Which operators carry a lower bound: one C–C π bond and one C–C σ bond of the molecule CC(S)=CO with its S–C2–C4–O dihedral at 100°

The molecule C₃H₆OS (SMILES CC(S)=CO, with its heavy atoms numbered from the left), turned about its C2–C4 bond so that the dihedral S–C2–C4–O is 100° (from 178°). Bond lengths in Å: C1–C2 1.49; C2–C4 1.33. We keep 4 electrons in 4 atom-centred combinations of RHF/6-31G orbitals, and freeze the other 44. They are 1 = sp(C1→C2), 2 = sp(C2→C1), 3 = p(C2), 4 = p(C4).

Let a_p and b_p remove an up and a down electron from orbital p, and E_pq = a_p†a_q + b_p†b_q. Then H = Σ h_pq E_pq + ½ Σ (pq|rs) (E_pq E_rs − δ_qr E_ps) is defined by these rounded integrals, with h_pq = h_qp and (pq|rs) = (qp|rs) = (rs|pq). Any others are set to zero. That can drop small repulsion integrals, apart from their mean field, which we add to h. With that and the rounding, this H is only a model of the active space. Energies are in millihartree.
h11 = −1533, h22 = −1893, h33 = −1655, h44 = −1170, h12 = −479, h13 = −77, h14 = 7, h23 = −9, h24 = −72, h34 = −143
(11|11) = 779, (11|22) = 496, (11|33) = 366, (11|44) = 228, (22|22) = 825, (22|33) = 605, (22|44) = 311, (33|33) = 596, (33|44) = 328, (44|44) = 593
(12|12) = 13, (13|13) = 4, (23|23) = 70, (24|24) = 2, (34|34) = 5
(11|12) = 11, (11|13) = 9, (11|14) = 3, (11|23) = 19, (11|24) = −6, (22|12) = 16, (22|13) = 2, (22|23) = 8, (22|24) = −11, (22|34) = −10, (33|13) = −2, (33|14) = 2, (33|23) = 11, (33|24) = −3, (33|34) = −5, (44|14) = 4, (44|23) = 8, (44|34) = −8
(12|13) = 2, (13|23) = 5, (14|23) = 2, (23|24) = −4

E₀ is the lowest energy of this finite-basis H for 4 electrons with total spin 0. ⟨H⟩ is linear in the moments γ_pq = ⟨E_pq⟩ and Γ(pq|rs) = ⟨E_pq E_rs⟩ − δ_qr γ_ps, the spin-free one- and two-electron reduced density matrices (RDMs). As H is real, we can take the state to be real, with γ_pq = γ_qp and Γ(pq|rs) = Γ(rs|pq) = Γ(qp|sr). Minimizing ⟨H⟩ over all values of the moments that meet a chosen set of necessary conditions is a semidefinite program, and gives a lower bound (the variational 2-RDM method, or bootstrap).

Our operators are the excitations E_pq, the triplet excitations M_pq = √6 b_p†a_q, the singlet pairs S_pq = b_q a_p + b_p a_q, the triplet pairs T_pq = √6 a_q a_p, the hole pairs S† and T†, and c_p = √2 a_p and c†. The square roots only clear fractions. Averaging a state over all directions of its spin leaves γ and Γ unchanged, so we always do so, for trial states too. Then γ and Γ determine the averages of our operators' products. Normal ordering gives
⟨M_pq†M_rs⟩ = 3δ_pr γ_qs − Γ(qp|rs) − 2Γ(qs|rp)
⟨S_pq†S_rs⟩ = Γ(pr|qs) + Γ(ps|qr)
⟨T_pq†T_rs⟩ = Γ(pr|qs) − Γ(ps|qr)
For holes, add 2δ_pq w_rs + 2δ_rs w_pq − δ_ps w_rq − δ_rq w_ps to each Γ(pq|rs), where w = δ − γ.

The N-representability conditions that we impose are:
- Sum rules, two for the number of electrons and one for the total spin: Σ γ_pp = 4, Σ_r Γ(pq|rr) = 3γ_pq and Σ_r Γ(pr|rq) = 0.
- Box bounds: 0 ≤ γ_pp ≤ 2, 0 ≤ Γ(pp|qq) ≤ 4, and any other γ is within ±1 and Γ within ±2.
- ⟨A†A⟩ ≥ 0 for each single operator A above.
- The square O†O has ⟨O†O⟩ ≥ 0 for every real combination O of the operators in a chosen basis, so that their moment matrix ⟨A†B⟩ is positive semidefinite. It has a block for each type of operator, and the constant 1 counts as type E. Complete blocks give the P (S, T), Q (S†, T†) and G (E, M) conditions.

This H is small enough to diagonalize, so we do that first. To make a trial state, we take the main kets of the exact lowest state, and optimize and round their amplitudes. This trial state, which we don't normalize, gives an upper bound. In its kets, pq creates the singlet pair a_p†b_q† + a_q†b_p†, and pp creates a_p†b_p†.
ψ = 100|12 34⟩ + 86|22 34⟩ + 78|11 34⟩ + 77|12 33⟩ + 68|11 33⟩ + 64|22 33⟩ + 53|12 44⟩ + 52|22 44⟩ + 38|11 44⟩ + 7|14 23⟩ − 6|11 24⟩ − 6|13 44⟩ + 4|14 22⟩ − 4|23 44⟩ + 3|14 33⟩ − 3|33 44⟩ − 2|13 22⟩
Its energy is U ≈ −4953.727, and its correlation energy, counted from the determinant of its most occupied natural orbitals, is 42. The orbitals hold 0.96, 1.03, 1.11 and 0.89 electrons, each rounded separately. By the gap we mean U minus the lower bound, and by a gain or loss a rise or fall of the lower bound. We also use E₀ to judge our progress and decide when to stop.

We start with all 73 operators in the basis. The bound is then −4955.279, and the gap is 1.552. Adding the T1 and T2 conditions as well, ⟨O†O + OO†⟩ ≥ 0 for every cubic O, would leave 0.200. The question is which of our operators the bound needs, if we let the gap grow to a limit of about 7.2. Choices are made before rounding, and ties or very near ties are broken arbitrarily. Gains, losses and computed bounds follow from the rounded gaps, so a very small gain or loss shows as zero. Moments, matrix entries, weights and other diagnostics are each rounded from unrounded values, so they can disagree in the last digits, or show as zero when small. Numbers are computed in floating point unless they are called proved. Proved bounds are rounded outwards, and the windows between them come from the printed numbers, as do percentages. By the minimizer we mean the optimal moments, taken near their analytic centre if they aren't unique.

Leaving aside the smallest blocks:
block | operators | gap without it | gap with no other block
E | 17 | 25.16 | 50.0
M | 16 | 3.99 | 44.7
S | 10 | 2.573 | 520
S† | 10 | 2.566 | 659
T | 6 | 1.552 | 870
T† | 6 | 1.552 | 870

The dual solution is a certificate: it writes ⟨H⟩ as the bound plus nonnegative terms, such as weighted squares. A term's slack is its value in ψ, so the slacks add up to the gap and show where the bound, or ψ, falls short. In a tight certificate, an operator's square can therefore have a large weight only if the operator nearly annihilates ψ. A certificate's split into squares isn't unique, so squares that we quote in different places can come from different splits.

These are some of the certificate's main squares:
weight | operator | slack
656 | E11 + 0.55 E22 + 0.28 E33 − 1.83 + … | 0.13
332 | E22 + 0.48 E33 − 0.43 E21 − 1.48 + … | 0.10
107 | M11 + 0.62 M21 − 0.57 M12 + 0.53 M44 + … | 0.05
35 | M34 + 0.4 M21 + 0.33 M12 − 0.32 M33 + … | 0.03
33 | E33 − 0.67 E14 + 0.57 E32 − 0.94 + … | 0.22
31 | M44 + 0.76 M33 − 0.3 M43 − 0.2 M21 + … | 0.25
25 | S12† + 0.81 S22† + 0.47 S33† + 0.4 S11† + … | 0.04
24 | S34 − 0.79 S33 − 0.7 S44 + 0.48 S12 + … | 0.03
13 | M43 + 0.8 M33 + 0.6 M21 + 0.59 M12 + … | 0.04
The sum E11 + E22 counts the electrons in sp(C1→C2) and sp(C2→C1) together, and that number fluctuates much less than its parts: its variance is 0.0028 in ψ, against 0.42 for E11 alone.
The operator E22 − E21 takes an electron from the antibonding combination of sp(C2→C1) and sp(C1→C2), φ2 − φ1 (where φ_p is orbital p), which holds only 0.017 electrons. So its square averages to only 0.040 in ψ, against 1.5 for E22 alone.
The operator M11 − M12 takes an electron from the antibonding combination of sp(C1→C2) and sp(C2→C1), φ1 − φ2, which holds only 0.017 electrons. So its square averages to only 0.036 in ψ, against 1.7 for M11 alone.

We first remove the whole of blocks T†, c and c†, which leaves a gap of 1.552. We then try removing each operator in turn, and drop E44, M22, M23, M24, M31, T13, T14 and T23, which add little. That leaves a gap of 1.577. From here we remove one operator at a time. Removing an operator is like adding an infinite ε to its diagonal entry in the moment matrix. As ε grows, the bound falls at the rate Z, the operator's diagonal entry in the certificate's Gram matrix. But Z shrinks as other operators take over, at first over the range r = −Z/(dZ/dε). So Zr is a rough guide to the loss. It is usually too low, and far too low if the others can't take over fully. One extra solve gives Z and r for every operator, from the interior-point solver's Hessian on the central path at a barrier weight of gap/200. The first time, we try every removal by solving again. After that we try the four with the least Zr, five at random, and those that lost least when last tried. We take the one that loses least, and the tables show it with a random sample of the others that we tried.

Next we remove these, with the gap after each: T24 → 1.603; M32 → 1.633; S14 → 1.683; S24 → 1.691; S23 → 1.697; S13 → 1.712.

With 45 operators left, the gap is 1.712. We try 12 removals, and show 7.
operator | Z | r | Zr | loss
E33 | 169 | 0.0041 | 0.69 | 10.43
M13 | 0.58 | 0.15 | 0.087 | 0.144
M21 | 51 | 0.010 | 0.51 | 0.801
M34 | 36 | 0.011 | 0.40 | 0.591
S11 | 3.7 | 0.0070 | 0.026 | 0.058
S22 | 7.9 | 0.0080 | 0.063 | 0.169
S34† | 8.2 | 0.0041 | 0.034 | 0.697
We remove S11, which takes a singlet pair from sp(C1→C2). That makes E11 matter more: its loss rises from 1.90 to 4.46.
The new minimizer has Γ(14|14) = −0.015 (−0.004 in ψ; coefficient 0 in ⟨H⟩). For A = S44, B = S11, C = S12 and D = S34,
⟨A†A⟩ = 2Γ(44|44) = 0.4106
⟨A†B⟩ = 2Γ(14|14) = −0.0297, ⟨B†B⟩ = 2Γ(11|11) = 0.7573
⟨A†C⟩ = 2Γ(14|24) = −0.0120, ⟨B†C⟩ = 2Γ(11|12) = 0.9370, ⟨C†C⟩ = Γ(11|22) + Γ(12|21) = 1.167
⟨A†D⟩ = 2Γ(34|44) = 0.7427, ⟨B†D⟩ = 2Γ(13|14) = 0.0120, ⟨C†D⟩ = Γ(13|24) + Γ(14|23) = 0.0391, ⟨D†D⟩ = Γ(33|44) + Γ(34|43) = 1.362
So O = A + 0.9B − 0.7C − 0.53D has ⟨O†O⟩ = −0.0085, against 0.011 in ψ.

Next we remove M44, which leaves a gap of 1.882.

With 43 operators left, the gap is 1.882. We try 17 removals, and show 8.
operator | Z | r | Zr | loss
E21 | 85 | 0.039 | 3.3 | 3.92
E33 | 178 | 0.0047 | 0.84 | 10.46
M13 | 0.60 | 0.24 | 0.14 | 0.269
M41 | 1.2 | 0.058 | 0.070 | 0.199
M42 | 1.0 | 0.059 | 0.059 | 0.107
S22 | 12 | 0.018 | 0.22 | 1.017
S22† | 34 | 0.015 | 0.51 | 0.835
S24† | 14 | 0.020 | 0.28 | 0.397
We remove M42, which moves an electron from sp(C2→C1) to p(C4) and flips its spin.

With 42 operators left, the gap is 1.989. We try 15 removals, and show 8.
operator | Z | r | Zr | loss
E22 | 311 | 0.013 | 4.0 | 1.69
E34 | 24 | 0.033 | 0.79 | 2.22
E41 | 26 | 0.011 | 0.29 | 0.836
E43 | 12 | 0.064 | 0.77 | 1.13
M13 | 0.82 | 0.27 | 0.22 | 0.352
S44 | 4.2 | 0.010 | 0.042 | 0.236
S11† | 20 | 0.0049 | 0.10 | 0.348
T34 | 25 | 0.012 | 0.30 | 0.345
We remove S44, which takes a singlet pair from p(C4).
The new minimizer has Γ(24|24) = −0.021 (−0.004 in ψ; coefficient 2 in ⟨H⟩, counting every term with this moment) and Γ(14|24) = 0.003 (−0.005 in ψ; coefficient 0 in ⟨H⟩). For A = S44, B = S22, C = S12 and D = S34,
⟨A†A⟩ = 2Γ(44|44) = 0.408
⟨A†B⟩ = 2Γ(24|24) = −0.042, ⟨B†B⟩ = 2Γ(22|22) = 0.906
⟨A†C⟩ = 2Γ(14|24) = 0.005, ⟨B†C⟩ = 2Γ(12|22) = 1.024, ⟨C†C⟩ = Γ(11|22) + Γ(12|21) = 1.169
⟨A†D⟩ = 2Γ(34|44) = 0.741, ⟨B†D⟩ = 2Γ(23|24) = 0.013, ⟨C†D⟩ = Γ(13|24) + Γ(14|23) = 0.045, ⟨D†D⟩ = Γ(33|44) + Γ(34|43) = 1.36
So O = A + 0.8B − 0.7C − 0.5D has ⟨O†O⟩ = −0.040, against 0.013 in ψ.

With 41 operators left, the gap is 2.225. We try 10 removals, and show 7.
operator | Z | r | Zr | loss
E31 | 13 | 0.013 | 0.17 | 0.585
E41 | 20 | 0.0050 | 0.10 | 0.656
M21 | 38 | 0.022 | 0.84 | 1.67
S11† | 21 | 0.0052 | 0.11 | 0.204
S14† | 15 | 0.011 | 0.17 | 0.311
S33† | 16 | 0.0083 | 0.13 | 1.91
T34 | 22 | 0.0072 | 0.16 | 0.178
We remove T34, which takes a triplet pair from p(C2) and p(C4).
The new minimizer has Γ(13|24) = 0.032 (0.009 in ψ; coefficient 0 in ⟨H⟩), Γ(11|22) = 0.587, Γ(12|21) = 0.583, Γ(14|23) = 0.019, Γ(33|44) = 0.685 and Γ(34|43) = 0.680. For O = T12 − T34,
⟨O†O⟩ = [Γ(11|22) − Γ(12|21)] + [Γ(33|44) − Γ(34|43)] − 2[Γ(13|24) − Γ(14|23)] = 0.0040 + 0.0050 − 0.0260 = −0.0170, against 0.0049 in ψ.

Next we remove these, with the gap after each: T12 → 2.403; S13† → 2.571.

With 38 operators left, the gap is 2.571. We try 9 removals, and show 6.
operator | Z | r | Zr | loss
E24 | 17 | 0.028 | 0.48 | 1.88
E34 | 21 | 0.039 | 0.82 | 2.45
E41 | 16 | 0.0071 | 0.11 | 0.88
M14 | 1.7 | 0.31 | 0.53 | 0.82
S11† | 14 | 0.0050 | 0.070 | 0.342
S14† | 2.7 | 0.017 | 0.046 | 0.165
We remove S14†, which puts a singlet pair into sp(C1→C2) and p(C4).
The new minimizer has γ24 = 0.028 (0.021 in ψ; coefficient −144 in ⟨H⟩) and Γ(11|11) = 0.376 (0.386 in ψ). For A = S22†, B = S11†, C = S14† and D = S24†,
⟨A†A⟩ = 4 − 4γ22 + 2Γ(22|22) = 0.753
⟨A†B⟩ = 2Γ(12|12) = 0.817, ⟨B†B⟩ = 4 − 4γ11 + 2Γ(11|11) = 0.894
⟨A†C⟩ = 2Γ(12|42) = 0.020, ⟨B†C⟩ = −2γ14 + 2Γ(11|14) = −0.007, ⟨C†C⟩ = 2 − γ11 − γ44 + Γ(11|44) + Γ(14|41) = 0.521
⟨A†D⟩ = −2γ24 + 2Γ(22|24) = −0.036, ⟨B†D⟩ = 2Γ(12|14) = 0.023, ⟨C†D⟩ = −γ12 + Γ(12|44) + Γ(14|42) = −0.551, ⟨D†D⟩ = 2 − γ22 − γ44 + Γ(22|44) + Γ(24|42) = 0.596
So O = A − 0.9B + 0.8C + 0.8D has ⟨O†O⟩ = −0.033, against 0.013 in ψ.

With 37 operators left, the gap is 2.736. We try 14 removals, and show 9.
operator | Z | r | Zr | loss
E23 | 63 | 0.014 | 0.88 | 1.34
E24 | 20 | 0.026 | 0.52 | 4.23
E42 | 17 | 0.027 | 0.46 | 2.14
M11 | 91 | 0.052 | 4.7 | 2.86
M13 | 1.3 | 0.33 | 0.43 | 0.70
M33 | 27 | 0.044 | 1.2 | 1.54
M34 | 33 | 0.032 | 1.1 | 1.31
S34 | 8.9 | 0.027 | 0.24 | 0.78
S11† | 13 | 0.0052 | 0.068 | 0.42
We remove S11†, which puts a singlet pair into sp(C1→C2). That makes E22 matter more: its loss rises from 18.94 to 32.3.
The new minimizer has Γ(14|14) = −0.022 (−0.004 in ψ; coefficient 0 in ⟨H⟩) and Γ(14|24) = −0.014 (−0.005 in ψ; coefficient 0 in ⟨H⟩). For A = S11†, B = S12†, C = S33† and D = S44†,
⟨A†A⟩ = 4 − 4γ11 + 2Γ(11|11) = 0.897
⟨A†B⟩ = −2γ12 + 2Γ(11|12) = −1.024, ⟨B†B⟩ = 2 − γ11 − γ22 + Γ(11|22) + Γ(12|21) = 1.175
⟨A†C⟩ = 2Γ(13|13) = −0.020, ⟨B†C⟩ = 2Γ(13|23) = 0.002, ⟨C†C⟩ = 4 − 4γ33 + 2Γ(33|33) = 0.406
⟨A†D⟩ = 2Γ(14|14) = −0.045, ⟨B†D⟩ = 2Γ(14|24) = −0.028, ⟨C†D⟩ = 2Γ(34|34) = 0.586, ⟨D†D⟩ = 4 − 4γ44 + 2Γ(44|44) = 0.862
So O = A + 0.9B − 0.9C + 0.7D has ⟨O†O⟩ = −0.047, against 0.011 in ψ.

With 36 operators left, the gap is 3.16. We try 11 removals, and show 8.
operator | Z | r | Zr | loss
E33 | 172 | 0.0063 | 1.1 | 32.0
E34 | 24 | 0.034 | 0.82 | 3.37
E41 | 8.8 | 0.0049 | 0.043 | 1.41
M13 | 1.6 | 0.49 | 0.78 | 0.97
M33 | 29 | 0.043 | 1.2 | 1.32
S33 | 12 | 0.014 | 0.17 | 0.71
S34 | 7.3 | 0.021 | 0.15 | 0.61
S24† | 3.1 | 0.11 | 0.34 | 0.65
We remove S34, which takes a singlet pair from p(C2) and p(C4).
The new minimizer has Γ(23|23) = −0.029 (−0.003 in ψ; coefficient 70 in ⟨H⟩) and Γ(13|23) = 0.012 (−0.003 in ψ; coefficient 10 in ⟨H⟩). For A = S33, B = S22, C = S12 and D = S34,
⟨A†A⟩ = 2Γ(33|33) = 0.858
⟨A†B⟩ = 2Γ(23|23) = −0.058, ⟨B†B⟩ = 2Γ(22|22) = 0.895
⟨A†C⟩ = 2Γ(13|23) = 0.025, ⟨B†C⟩ = 2Γ(12|22) = 1.023, ⟨C†C⟩ = Γ(11|22) + Γ(12|21) = 1.178
⟨A†D⟩ = 2Γ(33|34) = 1.080, ⟨B†D⟩ = 2Γ(23|24) = 0.019, ⟨C†D⟩ = Γ(13|24) + Γ(14|23) = 0.068, ⟨D†D⟩ = Γ(33|44) + Γ(34|43) = 1.37
So O = A + 0.9B − 0.8C − 0.7D has ⟨O†O⟩ = −0.069, against 0.017 in ψ.

With 35 operators left, the gap is 3.77. We try 11 removals, and show 8.
operator | Z | r | Zr | loss
E14 | 37 | 0.010 | 0.37 | 2.41
E41 | 10 | 0.0056 | 0.056 | 1.32
E42 | 14 | 0.028 | 0.39 | 1.95
M33 | 29 | 0.047 | 1.4 | 1.14
M41 | 0.22 | 1.5 | 0.33 | 0.54
S33 | 0.21 | 0.55 | 0.12 | 0.10
S24† | 3.4 | 0.16 | 0.54 | 0.85
S33† | 18 | 0.011 | 0.20 | 1.64
We remove S33, which takes a singlet pair from p(C2).
The new minimizer has Γ(22|22) = 0.4468 (0.456 in ψ), Γ(23|23) = −0.035 (−0.003 in ψ; coefficient 70 in ⟨H⟩), Γ(13|23) = 0.018 (−0.003 in ψ; coefficient 10 in ⟨H⟩), Γ(11|22) = 0.592, Γ(12|21) = 0.586, Γ(12|22) = 0.5121 and Γ(33|33) = 0.43. For O = S22 − 0.9 S12 + 0.1 S33,
⟨O†O⟩ = 2Γ(22|22) + 0.81[Γ(11|22) + Γ(12|21)] + 0.02Γ(33|33) − 3.6Γ(12|22) + 0.4Γ(23|23) − 0.36Γ(13|23) = 0.8936 + 0.9542 + 0.0086 − 1.8436 − 0.0140 − 0.0065 = −0.0077, against 0.011 in ψ.

Next we remove these, with the gap after each: S12 → 3.87; S22 → 3.87.

With 32 operators left, the gap is 3.87. We try 12 removals, and show 6.
operator | Z | r | Zr | loss
E11 | 755 | 0.072 | 54 | 119.4
E12 | 80 | 0.084 | 6.7 | 21.22
M34 | 23 | 0.026 | 0.60 | 0.75
M41 | 0.22 | 1.4 | 0.31 | 0.52
M43 | 12 | 0.024 | 0.29 | 1.29
S23† | 3.9 | 0.085 | 0.33 | 0.57
We remove M41, which moves an electron from sp(C1→C2) to p(C4) and flips its spin.
The new minimizer has Γ(33|44) = 0.686 (0.681 in ψ) and Γ(34|43) = 0.681 (0.673 in ψ; coefficient 5 in ⟨H⟩). For A = M34, B = M33, C = M41 and D = M21,
⟨A†A⟩ = 3γ44 − 2Γ(33|44) − Γ(34|43) = 0.6027
⟨A†B⟩ = 3γ34 − 3Γ(33|34) = 1.1054, ⟨B†B⟩ = 3γ33 − 3Γ(33|33) = 2.052
⟨A†C⟩ = −3Γ(14|34) = −0.089, ⟨B†C⟩ = −2Γ(13|34) − Γ(14|33) = 0.056, ⟨C†C⟩ = 3γ11 − 2Γ(11|44) − Γ(14|41) = 1.69
⟨A†D⟩ = −Γ(12|34) − 2Γ(14|32) = −0.055, ⟨B†D⟩ = −Γ(12|33) − 2Γ(13|32) = −0.003, ⟨C†D⟩ = −2Γ(11|24) − Γ(12|41) = −0.09, ⟨D†D⟩ = 3γ11 − 2Γ(11|22) − Γ(12|21) = 1.12
So O = A − 0.54B + 0.07C + 0.05D has ⟨O†O⟩ = −0.0043, against 0.011 in ψ.

With 31 operators left, the gap is 4.39. We try 13 removals, and show 7.
operator | Z | r | Zr | loss
E23 | 89 | 0.033 | 2.9 | 3.83
M34 | 21 | 0.024 | 0.50 | 0.61
S22† | 35 | 0.042 | 1.5 | 3.34
S23† | 5.4 | 0.086 | 0.46 | 0.73
S24† | 4.2 | 0.14 | 0.59 | 1.00
S33† | 33 | 0.013 | 0.43 | 1.83
S44† | 12 | 0.041 | 0.49 | 0.89
We remove M34, which moves an electron from p(C4) to p(C2) and flips its spin.
The new minimizer has γ44 = 0.881 (0.887 in ψ) and Γ(11|22) = 0.598 (0.580 in ψ). For A = M34, B = M21, C = M11 and D = M33,
⟨A†A⟩ = 3γ44 − 2Γ(33|44) − Γ(34|43) = 0.586
⟨A†B⟩ = −Γ(12|34) − 2Γ(14|32) = −0.070, ⟨B†B⟩ = 3γ11 − 2Γ(11|22) − Γ(12|21) = 1.110
⟨A†C⟩ = −Γ(11|34) − 2Γ(13|41) = 0.002, ⟨B†C⟩ = −3Γ(11|12) = −1.402, ⟨C†C⟩ = 3γ11 − 3Γ(11|11) = 1.78
⟨A†D⟩ = 3γ34 − 3Γ(33|34) = 1.102, ⟨B†D⟩ = −Γ(12|33) − 2Γ(13|32) = 0.000, ⟨C†D⟩ = −Γ(11|33) − 2Γ(13|31) = −0.096, ⟨D†D⟩ = 3γ33 − 3Γ(33|33) = 2.05
So O = A + 0.7B + 0.5C − 0.5D has ⟨O†O⟩ = −0.044, against 0.024 in ψ.

With 30 operators left, the gap is 5.00. We try 9 removals, and show 7.
operator | Z | r | Zr | loss
E41 | 4.7 | 0.013 | 0.061 | 0.68
E43 | 18 | 0.26 | 4.7 | 15.99
M33 | 7.3 | 0.050 | 0.37 | 0.55
M43 | 13 | 0.035 | 0.46 | 1.63
S22† | 28 | 0.057 | 1.6 | 3.22
S23† | 12 | 0.084 | 1.0 | 1.25
S33† | 60 | 0.065 | 3.9 | 20.82
We remove M33, which flips the spin in p(C2).

Next we remove these, with the gap after each: E41 → 6.29; M13 → 6.87; M14 → 7.03.

Every removal that we try now would take the gap past our limit, so we stop. A check of all the removals shows that the cheapest, of S23†, would raise it to 9.60. We end with these 26 operators, for which the bound is −4960.76 and the gap is 7.03:
Block E: all but E41 and E44
Block M: M11, M12, M21, M43
Block S†: all but S11†, S13† and S14†

Losses don't add. Two operators that can stand in for each other lose more together than the sum, and two that need each other lose less. We try a random 40 of the 246 pairs that share an orbital or a block. These are the three that lose most relative to the sum, the two that lose least, and three more at random:
A | B | without A | without B | without both
E13 | E31 | 43.7 | 35.6 | 189.1
E13 | M11 | 43.7 | 16.98 | 67.4
E13 | S12† | 43.7 | 2.72 | 51.0
E31 | S33† | 35.6 | 22.28 | 58.6
E43 | S33† | 27.9 | 22.28 | 116.8
E43 | S34† | 27.9 | 21.68 | 103.9
S23† | S24† | 2.57 | 2.75 | 3.17
S33† | S34† | 22.28 | 21.68 | 23.7

For comparison, a greedy search upwards from an empty basis picks these, with the gap after each: S22 and S33 → 1137; S12 → 1098; S11 → 1053; S13 → 999; S11† and S13† → 895; S12† → 826; S22† → 738; c1, c2, c3 and c4 → 565; S24 → 538; S23 → 503; S23† → 398; S24† → 333; S14, S34 and S44 → 187.5; S33† → 160.2; T12 and T13 → 126.9; T14, T23 and T24 → 44.1.

The sum-of-squares certificate for the conditions that we chose, rounded to rational numbers and verified in exact arithmetic, proves E₀ ≥ −4960.76. These are some of its main squares:
weight | operator | slack
719 | E11 + 0.44 E22 + 0.25 E21 − 1.74 + … | 0.7
244 | E22 + 0.71 E33 − 0.43 E21 − 1.72 + … | 0.9
109 | E23 + 0.73 E13 − 0.14 E42 − 0.14 E24 + … | 1.2
92 | M11 + 0.61 M21 − 0.6 M12 − 0.09 M43 | 0.9
82 | E32 − 0.77 E31 − 0.23 E24 + 0.3 + … | 0.9
39 | S33† + 0.77 S34† + 0.49 S22† + 0.36 S44† + … | 0.4
The sum E11 + E22 counts the electrons in sp(C1→C2) and sp(C2→C1) together, and that number fluctuates much less than its parts: its variance is 0.0028 in ψ, against 0.42 for E22 alone.

With the trial state, we have proved −4960.76 ≤ E₀ ≤ −4953.72, a window of 7.04, or 17% of ψ's correlation energy. Our earlier diagonalization gave E₀ ≈ −4953.93, so the lower bound is off by 6.83 and the upper by 0.21.